Temple–Kato bounds from the top down for a quartic potential in five dimensions

A particle in five dimensions has H = −∇² + V with V = r⁴/10 (ħ²/2m = 1). E₀ < E₁ < … are its levels among radial states. Starting from a crude lower bound on E₂, enclose E₁ and then E₀.

Bounds are rounded outwards (lower ones down, upper ones up), and energy variances are rounded up. Gaps and percentages come from the rounded numbers as printed.

Here ∇²ψ = ψ″ + 4ψ′/r, with weight r⁴.

The harmonic potential V₀ = r² has levels eₙ = 4n + 5. Since
  V − V₀ + 5/2 = r⁴/10 − r² + 5/2 = (1/10)(r² − 5)² ≥ 0
min–max gives E₂ ≥ 13 − 5/2 = 21/2.

Write η for a state's mean energy and σ² for its variance. For χ = (r² − 5/2)φ with φ = e^(−r²/2), (H − 7)χ = (r⁶/10 − 5r⁴/4 + 9r²/2 − 5)φ. Averaging over the normalized φ², ⟨rⁿ⁺²⟩/⟨rⁿ⟩ = (n + 5)/2, so ⟨r²⟩ = 5/2, ⟨r⁴⟩ = 35/4, ⟨r⁶⟩ = 315/8, ⟨r⁸⟩ = 3465/16, ⟨r¹⁰⟩ = 45045/32 and ⟨r¹²⟩ = 675675/64. Then
  ‖χ‖² = ⟨r⁴ − 5r² + 25/4⟩ = 35/4 − 25/2 + 25/4 = 5/2
  (χ, (H − 7)χ) = ⟨r⁸/10 − 3r⁶/2 + 61r⁴/8 − 65r²/4 + 25/2⟩ = 693/32 − 945/16 + 2135/32 − 325/8 + 25/2 = 19/16
  ‖(H − 7)χ‖² = ⟨r¹²/100 − r¹⁰/4 + 197r⁸/80 − 49r⁶/4 + 131r⁴/4 − 45r² + 25⟩ = 27027/256 − 45045/128 + 136521/256 − 15435/32 + 4585/16 − 225/2 + 25 = 469/128
so η₁ = 7 + (19/16)/(5/2) = 299/40 and σ₁² = (469/128)/(5/2) − (19/40)² = 31/25. As (H − E₁)(H − 21/2) ≥ 0, E₁ ≥ 299/40 − (31/25)/(21/2 − 299/40) = 6839/968 > 7.065.

Now E₁ ≥ 7 serves in Temple's inequality for the lowest level. For ψ = φ = e^(−9r²/20), (H − 9/2)ψ = (r⁴/10 − 81r²/100)φ. Averaging over the normalized φ², ⟨rⁿ⁺²⟩/⟨rⁿ⟩ = 5(n + 5)/9, so ⟨r²⟩ = 25/9, ⟨r⁴⟩ = 875/81, ⟨r⁶⟩ = 4375/81 and ⟨r⁸⟩ = 240625/729. Then
  (ψ, (H − 9/2)ψ) = ⟨r⁴/10 − 81r²/100⟩ = 175/162 − 9/4 = −379/324
  ‖(H − 9/2)ψ‖² = ⟨r⁸/100 − 81r⁶/500 + 6561r⁴/10000⟩ = 9625/2916 − 35/4 + 567/80 = 95543/58320
so η = 9/2 − 379/324 = 1079/324 and σ² = 95543/58320 − (379/324)² < 0.27. Thus E₀ ≥ 1079/324 − 0.27/(7 − 1079/324) > 3.256.

Since E₀ ≤ 1079/324, also (H − 1079/324)(H − E₁) ≥ 0, and χ gives Kato's E₁ ≤ 299/40 + (31/25)/(299/40 − 1079/324) < 7.775.

So 3.256 ≤ E₀ ≤ 3.331, a gap of 2.3% of the zero-point energy. Numerically (uncertified) E₀ ≈ 3.2994. On the same scale the lower bound misses it by 1.3%, and the upper by 0.96%. The interval 7.065 ≤ E₁ ≤ 7.775, around the numerical 7.4417, is 17% of the numerical spacing.